Handy–Bessis bounds for a symmetric top in the potential 3 cos⁴θ + 40 cos⁶θ, with M = 1 and K = −1

A symmetric top, whose axis is at an angle θ to a field, has H = J² + V with V = 3 cos⁴θ + 40 cos⁶θ. Energies are in units of the rotational constant B, and leave out the constant (A − B)K². The angular momentum is M = 1 about the field and K = −1 about the axis, and J is not truncated. Bound the lowest level of this sector, E₀.

Bounds, including derived ones, are rounded outwards (lower ones down, upper ones up). Widths and widening factors come from the printed numbers.

Let z = cos θ, with a prime for d/dz. The lowest state has no node, so μₜ = ∫zᵗ Gψ dz, with G = (1 − z), are the moments of a positive measure. For a test function Gh, (H − E)Gh = GR with
  R = (z² − 1)h″ + (4z + 2)h′ + (40z⁶ + 3z⁴ + 2 − E)h.
At E = E₀, ∫GRψ dz = 0. Taking h = zᵗ gives
  40μₜ₊₆ + 3μₜ₊₄ + [(t + 1)(t + 2) − E]μₜ + 2tμₜ₋₁ − t(t − 1)μₜ₋₂ = 0
With μ₀ = 1, in terms of E, μ₁, μ₂, μ₃, μ₄ and μ₅,
  μ₆ = −0.05 + 0.025E − 0.075μ₄
  μ₇ = −0.05 − 0.15μ₁ + 0.025Eμ₁ − 0.075μ₅
  μ₈ = (86 − 3E − 160μ₁ − 480μ₂ + 40Eμ₂ + 9μ₄)/1600
  μ₉ = (6 + 258μ₁ − 3Eμ₁ − 240μ₂ − 800μ₃ + 40Eμ₃ + 9μ₅)/1600

Their Hankel matrix must be positive, also when weighted by 1 − z². For instance,
  μ₄μ₆ − μ₅² = −0.05μ₄ + 0.025Eμ₄ − 0.075μ₄² − μ₅² ≥ 0
Where that fails, some h has R > 0, which the integral above forbids at E₀. At E = 3.3,
  h = −z² + 2z + 3.4
  h′ = −2z + 2
  h″ = −2
  R = −40z⁸ + 80z⁷ + 133z⁶ + 6z⁵ + 10.2z⁴ − 8.7z² + 1.4z + 1.58
R is positive for −1 < z < 1, with minimum 0.20 at z ≈ −0.420. As h > 0 too, the local energy E + R/h exceeds E, and E₀ > 3.3 (Barta).
At E = 4.1,
  h = z⁶ − z⁵ − 2.1z⁴ − 0.44z³ − 1.6z² + 2.4z + 3.79
  h′ = 6z⁵ − 5z⁴ − 8.4z³ − 1.32z² − 3.2z + 2.4
  h″ = 30z⁴ − 20z³ − 25.2z² − 2.64z − 3.2
  R = 40z¹² − 40z¹¹ − 81z¹⁰ − 20.6z⁹ − 70.3z⁸ + 94.68z⁷ + 198.7z⁶ − 18.7z⁵ − 83.02z⁴ − 3.796z³ + 9.92z² + 0.8z + 0.041
R is positive for −1 < z < 1, with minimum 0.020 at z ≈ −0.567. Also h > 0, so E₀ > 4.1.
At E = 7,
  h = z² − 0.2z − 0.9
  h′ = 2z − 0.2
  h″ = 2
  R = 40z⁸ − 8z⁷ − 33z⁶ − 0.6z⁵ − 2.7z⁴ + 5z² + 4.2z + 2.1
R is positive for −1 < z < 1, with minimum 0.14 at z ≈ −0.706. Here h changes sign at z ≈ −0.854. Kept only where h < 0, so that hR < 0, the test function is a trial state of energy below E, so E₀ < 7.
At E = 4.3,
  h = −z⁶ + 3z⁵ + 4z⁴ + z³ + 3.6z² − 4.64z − 7.36
  h′ = −6z⁵ + 15z⁴ + 16z³ + 3z² + 7.2z − 4.64
  h″ = −30z⁴ + 60z³ + 48z² + 6z + 7.2
  R = −40z¹² + 120z¹¹ + 157z¹⁰ + 49z⁹ + 156z⁸ − 182.6z⁷ − 335.3z⁶ + 87.18z⁵ + 140.72z⁴ − 12.3z³ − 14.28z² + 0.512z + 0.448
R is positive for −1 < z < 1, with minimum 0.015 at z ≈ −0.246. Here h < 0, so the local energy E + R/h is below E, and E₀ < 4.3.
The table has the best bounds found as more moments are used, each with an exactly checked h. Diagonalization guides the search for E. The interval's width is relative to the first excitation energy in this sector, E₁ − E₀ ≈ 7.33.

moments up to | matrix size | E₀ | width | seconds
z⁶ | 4 | [1.9, 45.1] | 5.9 | 0.03
z⁸ | 5 | [3.5, 6.2] | 0.37 | 0.03
z¹⁰ | 6 | [3.5, 4.9] | 0.19 | 0.03
z¹² | 7 | [4.12, 4.29] | 0.023 | 0.04
z¹⁴ | 8 | [4.14, 4.26] | 0.016 | 0.05
z¹⁶ | 9 | [4.2004, 4.2092] | 0.0012 | 0.06
z²⁰ | 11 | [4.20458, 4.20511] | 7.2×10⁻⁵ | 0.09
z²⁴ | 13 | [4.204829, 4.204843] | 1.9×10⁻⁶ | 0.1
z²⁸ | 15 | [4.20483570, 4.20483590] | 2.7×10⁻⁸ | 0.2

With moments up to z¹²: leaving out the matrix weighted by 1 − z² widens the interval to [4.10, 4.43], by a factor of 1.9.

E₀ is concave in the coefficient of z⁴ in V, with slope ⟨z⁴⟩. The same method gives E₀ ≥ 4.1649441 at 2 and E₀ ≥ 4.2438377 at 4. The chords to E₀ ≤ 4.20483590 at 3 put ⟨z⁴⟩ in [0.03900, 0.03990], and diagonalization gives 0.03944.

Let E* be the lowest level for M = 2. With test functions (1 − z)^(3/2) (1 + z)^(1/2) h,
  R = (z² − 1)h″ + (6z + 2)h′ + (40z⁶ + 3z⁴ + 6 − E)h
  40μₜ₊₆ + 3μₜ₊₄ + [(t + 2)(t + 3) − E]μₜ + 2tμₜ₋₁ − t(t − 1)μₜ₋₂ = 0
  μ₆ = −0.15 + 0.025E − 0.075μ₄
  μ₇ = −0.05 − 0.3μ₁ + 0.025Eμ₁ − 0.075μ₅
  μ₈ = (98 − 3E − 160μ₁ − 800μ₂ + 40Eμ₂ + 9μ₄)/1600
At E = 6.9,
  h = −z⁴ + 30z³ − 20z² + 40z + 110
  h′ = −4z³ + 90z² − 40z + 40
  h″ = −12z² + 180z − 40
  R = −40z¹⁰ + 1200z⁹ − 803z⁸ + 1690z⁷ + 4340z⁶ + 120z⁵ + 294.9z⁴ + 685z³ − 70z² − 56z + 21
R is positive for −1 < z < 1, with minimum 6.9 at z ≈ −0.450. Also h > 0, so E* > 6.9.
At E = 7.8,
  h = z⁴ + 0.2z³ + 2z² − 0.9z − 3.37
  h′ = 4z³ + 0.6z² + 4z − 0.9
  h″ = 12z² + 1.2z + 4
  R = 40z¹⁰ + 8z⁹ + 83z⁸ − 35.4z⁷ − 128.8z⁶ − 2.7z⁵ + 24.09z⁴ + 12.44z³ + 13.6z² + 3.02z + 0.266
R is positive for −1 < z < 1, with minimum 0.082 at z ≈ −0.127. Here h changes sign at z ≈ −0.959, so E* < 7.8.
Moments up to z²⁸ put E* in [7.41223486, 7.41223488], and E* − E₀ in [3.20739896, 3.20739918].